The anatomy of a DQG certificate for tropone (C₇H₆O), (10e, 10o)

The model geometry is planar C2v, with these bond lengths in Å: C1–O 1.23; C1–C2, C1–C7 1.46; C2–C3, C6–C7 1.35; C3–C4, C5–C6 1.42; C4–C5 1.36; C2–H1, C7–H6 1.08; C3–H2, C6–H5 1.08; C4–H3, C5–H4 1.08. Angles: C7–C1–C2 121°, C3–C2–C1 131°, H1–C2–C1 111°, H2–C3–C2 116°, H3–C4–C3 115°. H is the Coulomb Hamiltonian of 10 electrons in the 10 natural orbitals of a ¹A₁ CASSCF/6-31G solution, with 23 inner orbitals (13 a₁, 10 b₂) kept full. This finite model is defined by its integrals in double precision, and its lower bounds say nothing about the continuum.

Orbitals (C2v labels; main atomic weights):
1 (a₁): σ(C4–C5); C4/C5 2p 75%, C4/C5 2s 22%
2 (b₁): π(C–O, C–C); C4/C5 2p 31%, C3/C6 2p 26%, C2/C7 2p 22%
3 (b₁): π(C1–O, C4–C5); C4/C5 2p 36%, O 2p 31%, C1 2p 26%
4 (a₂): π(C2–C3, C6–C7); C3/C6 2p 53%, C2/C7 2p 42%
5 (b₁): mixed π; C2/C7 2p 31%, O 2p 27%, C4/C5 2p 25%
6 (a₂): mixed π; C2/C7 2p 46%, C4/C5 2p 39%
7 (b₁): π*(C1–O); C3/C6 2p 38%, O 2p 24%, C1 2p 24%
8 (b₁): π*(C–O, C–C); C2/C7 2p 35%, C1 2p 33%, C3/C6 2p 18%
9 (a₂): π*(C–C); C4/C5 2p 56%, C3/C6 2p 32%
10 (b₂): σ*(C4–C5); C4/C5 2p 53%, C4/C5 2s 45%

The determinant Φ with occupations |2222200000⟩ lies at −343.2463 hartree. E is H's lowest singlet eigenvalue, in millihartree (mEh) from there, and −E will be called the correlation energy. Which spin and symmetry blocks of the D, Q and G conditions carry the lower bound, and which squares hold its slack?

Energy bounds are rounded outwards (lower ones down, upper ones up). The gaps and percentages that follow come from the printed numbers, except the channels' shares in Φ and Ψ, which are rounded to add up to 100%.

⟨H⟩ is linear in the one- and two-electron density matrices (the moments), so its minimum under conditions that every state obeys is a lower bound, here certified in interval arithmetic. The minimizing moments are called the optimum. With annihilators a, occupations n = a†a and their total N, ⟨B†B⟩ ≥ 0 for any linear combination B of monomials aa (D), a†a† (Q) or a†a (G). For aaa (T1) or a†aa (T2), the three-electron terms cancel in ⟨B†B + BB†⟩ ≥ 0. T2′ is ⟨B†B + CC†⟩ ≥ 0, where C is of type a†aa and B adds single annihilators to it. The moments are spin-invariant, and obey the sum rules ⟨X(N − 10)⟩ = ⟨XS_z⟩ = 0 for X = 1 or a†a. So the 10 electrons form 15 singlet and 30 triplet pairs, as do the 10 holes. The singlet operators are P(p,q) = (a_p↑a_q↓ + a_q↑a_p↓)/√2, P(p,p) = a_p↑a_p↓ and C(p,q) = (a†_p↑a_q↑ + a†_p↓a_q↓)/√2, and the triplets are represented by R(p,q) = a_p↑a_q↑ and M(p,q) = a†_p↑a_q↓. Each condition thus splits into a singlet and a triplet channel, which are matrices with a row for each operator.

Full CI (5,068 ¹A₁ functions) gives a state Ψ with the leading weights |2222200000⟩ 0.819, |2221111000⟩ 0.017, |2222020000⟩ 0.014, |2222002000⟩ 0.014, |2122110010⟩ 0.0095, |2221110100⟩ 0.0084 and occupations 1.982, 1.947, 1.923, 1.907, 1.853, 0.138, 0.127, 0.053, 0.052, 0.018. Ψ proves E ≤ −153.589 and is numerically exact, so a lower bound's gap to that is its own slack. DQG gives E ≥ −173.40 in 0.4 s, a gap of 19.811 mEh, or 13% of the correlation energy.

The multipliers found write H − L = Σ w B†B, with L the bound and w ≥ 0 in mEh, up to the sum rules and the spin average. So in Φ the squares add up to −L = 173.4 mEh. These are the largest, with the leading terms of each normalized B (all such details are uncertified).
block | terms of B that annihilate Φ | its other terms | w | ⟨B†B⟩ in Φ | product
G singlet B₂ | 0.91 C(1,10) + 0.14 C(5,9) + … | 0.09 C(10,1) + 0.07 C(9,5) − 0.07 C(6,3) − 0.06 C(6,2) + 0.06 C(9,3) + … | 1240 | 0.031 | 38.4
G triplet B₂ | 0.58 M(4,8) + 0.44 M(2,9) − 0.37 M(4,7) + … | 0.12 M(6,5) + 0.10 M(7,4) − 0.07 M(8,4) − 0.06 M(6,2) − 0.05 M(9,2) + … | 324 | 0.039 | 12.6
G triplet A₁ | 0.49 M(4,9) + 0.49 M(2,8) + 0.28 M(4,6) + … | −0.10 M(6,4) − 0.09 M(7,5) − 0.07 M(9,4) + 0.07 M(7,3) − 0.06 M(8,2) + … | 346 | 0.034 | 11.8
D singlet A₁ | 0.60 P(7,8) + 0.50 P(7,7) + 0.37 P(8,8) + … | 0.10 P(5,5) + 0.10 P(3,3) − 0.09 P(3,5) − 0.07 P(2,3) + 0.04 P(2,2) + … | 319 | 0.037 | 11.8
That is 43% of the sum.

In Ψ they add up to the gap, and the bound would be exact if every B annihilated Ψ. These are the largest there.
block | terms of B that annihilate Φ | its other terms | w | ⟨B†B⟩ in Ψ | product
G singlet A₁ | 0.45 C(10,10) − 0.28 C(8,8) − 0.27 C(6,9) + … | 0.44 C(1,1) − 0.14 C(4,4) − 0.12 C(3,3) − 0.12 C(5,5) − 0.07 C(2,2) + … | 1346 | 0.00083 | 1.12
G singlet B₂ | 0.37 C(2,4) + 0.34 C(6,8) − 0.32 C(4,5) + … | −0.05 C(6,5) − 0.04 C(6,3) + 0.03 C(7,4) + 0.02 C(8,4) − 0.01 C(9,3) + … | 538 | 0.0017 | 0.915
G singlet B₂ | 0.46 C(3,9) − 0.44 C(2,6) + 0.40 C(5,9) + … | −0.08 C(6,2) + 0.07 C(9,5) + 0.06 C(10,1) − 0.05 C(6,3) + 0.05 C(9,3) + … | 298 | 0.0024 | 0.715
G singlet B₂ | 0.65 C(4,7) + 0.47 C(5,6) − 0.28 C(4,8) + … | −0.08 C(8,4) − 0.06 C(9,2) + 0.05 C(7,4) − 0.05 C(6,2) + 0.05 C(6,5) + … | 91.8 | 0.0078 | 0.716
That is 17% of the sum.

Each channel's share of those two sums, over all its squares before rounding, and the bound without it:
channel | rows | in Φ | in Ψ | E ≥ without it | factor on the gap
D singlet | 55 | 16% | 13% | −179.1 | ×1.29
D triplet | 45 | < 1% | 5% | −174.4 | ×1.05
Q singlet | 55 | 14% | 11% | −178.7 | ×1.27
Q triplet | 45 | < 1% | 5% | −173.9 | ×1.03
G singlet | 100 | 43% | 42% | −1721 | ×79.1
G triplet | 100 | 27% | 24% | −188.8 | ×1.78

Without the G singlet, the optimum violates G, for example on orbitals 5 [mixed π], 7 [π*(C1–O)] and 10 [σ*(C4–C5)]. Take B₁ = a†₇↑a₁₀↑ and B₂ = a†₅↑a₁₀↑.
rounded mean of | Ψ | optimum
B₁†B₁ = (1−n₇↑)n₁₀↑ = n₁₀↑ − n₇↑n₁₀↑ | 0.008 | 0.132
B₂†B₂ = (1−n₅↑)n₁₀↑ = n₁₀↑ − n₅↑n₁₀↑ | 0.001 | 0.095
B₁†B₂ = −n₁₀↑a†₅↑a₇↑ | 0.000 | −0.231
In the last column the cross term's size exceeds the Cauchy–Schwarz limit √(0.132×0.095) = 0.112. For B = B₁ + B₂, ⟨B†B⟩ = 0.132 + 0.095 − 2×0.231 = −0.235, against 0.009 in Ψ.

Without the G triplet, the optimum violates G, for example on orbitals 1 [σ(C4–C5)] and 10 [σ*(C4–C5)]. Take B₁ = a†₁↑a₁↓ and B₂ = a†₁₀↑a₁₀↓.
rounded mean of | Ψ | optimum
B₁†B₁ = (1−n₁↑)n₁↓ = n₁↓ − n₁↑n₁↓ | 0.005 | 0.001
B₂†B₂ = (1−n₁₀↑)n₁₀↓ = n₁₀↓ − n₁₀↑n₁₀↓ | 0.005 | 0.000
B₁†B₂ = a†₁↓a₁↑a†₁₀↑a₁₀↓ = a†₁↓a†₁₀↑a₁₀↓a₁↑ | −0.004 | −0.006
In the last column B₂ has a mean square of about zero, which by Cauchy–Schwarz leaves no room for such a cross term. For B = B₁ + B₂, ⟨B†B⟩ = 0.001 + 0.000 − 2×0.006 = −0.011, against 0.002 in Ψ.

Without the D singlet, the optimum violates D, for example on orbitals 5, 6 [mixed π] and 7 [π*(C1–O)]. Take B₁ = a₅↓a₅↑, B₂ = a₆↓a₆↑ and B₃ = a₇↓a₇↑.
rounded mean of | Ψ | optimum
B₁†B₁ = n₅↑n₅↓ | 0.888 | 0.881
B₂†B₂ = n₆↑n₆↓ | 0.037 | 0.047
B₃†B₃ = n₇↑n₇↓ | 0.036 | 0.033
B₁†B₂ = a†₅↑a†₅↓a₆↓a₆↑ | −0.116 | −0.108
B₁†B₃ = a†₅↑a†₅↓a₇↓a₇↑ | −0.115 | −0.157
B₂†B₃ = a†₆↑a†₆↓a₇↓a₇↑ | 0.014 | −0.003
For B = B₁ + 2B₂ + 4B₃, the last column gives ⟨B†B⟩ = 0.881 + 4×0.047 + 16×0.033 − 4×0.108 − 8×0.157 − 16×0.003 = −0.139, against 0.452 in Ψ.

Without the Q singlet, the optimum violates Q, for example on orbitals 1 [σ(C4–C5)], 5 [mixed π], 7 [π*(C1–O)] and 10 [σ*(C4–C5)]. Take B₁ = a†₁₀↑a†₁₀↓, B₂ = a†₅↑a†₇↓ and B₃ = a†₁↑a†₁↓.
rounded mean of | Ψ | optimum
B₁†B₁ = (1−n₁₀↑)(1−n₁₀↓) = 1 − n₁₀↑ − n₁₀↓ + n₁₀↑n₁₀↓ | 0.9864 | 0.9864
B₂†B₂ = (1−n₅↑)(1−n₇↓) = 1 − n₅↑ − n₇↓ + n₅↑n₇↓ | 0.0448 | 0.0553
B₃†B₃ = (1−n₁↑)(1−n₁↓) = 1 − n₁↑ − n₁↓ + n₁↑n₁↓ | 0.0041 | 0.0051
B₁†B₂ = a₁₀↓a₁₀↑a†₅↑a†₇↓ = a†₅↑a†₇↓a₁₀↓a₁₀↑ | 0.0001 | −0.0017
B₁†B₃ = a₁₀↓a₁₀↑a†₁↑a†₁↓ = a†₁↑a†₁↓a₁₀↓a₁₀↑ | −0.0622 | −0.0724
B₂†B₃ = a₇↓a₅↑a†₁↑a†₁↓ = a†₁↑a†₁↓a₇↓a₅↑ | 0.0001 | 0.0172
For B = B₁ − 3B₂ + 9B₃, the last column gives ⟨B†B⟩ = 0.9864 + 9×0.0553 + 81×0.0051 + 6×0.0017 − 18×0.0724 − 54×0.0172 = −0.3246, against 0.5961 in Ψ.

Without the D triplet, the optimum violates D, for example on orbitals 1 [σ(C4–C5)] and 10 [σ*(C4–C5)]. For B = a₁₀↑a₁↑, B†B = n₁↑n₁₀↑ has the mean 0.0007 in Ψ, but −0.0009 in that optimum.

Dropping a single symmetry block of G gives these lower bounds, and factors on the gap.
symmetry | rows | singlet | triplet
A₁ | 36 | −1101 (×47.8) | −181.3 (×1.40)
A₂ | 16 | −174.9 (×1.08) | −173.41 (×1.00)
B₁ | 16 | −175.0 (×1.08) | −173.40 (×1.00)
B₂ | 32 | −497 (×17.3) | −181.6 (×1.41)

Adding three-index channels to DQG, one at a time:
added | rows | E ≥ | gap closed | seconds
T1 doublet | 330 | −161.18 | 62% | 1
T1 quartet | 120 | −170.35 | 15% | 0.5
T2′ doublet | 1010 | −154.434 | 96% | 6.6
T2′ quartet | 450 | −162.31 | 56% | 1.2
all four | 1910 | −154.430 | 96% | 8.9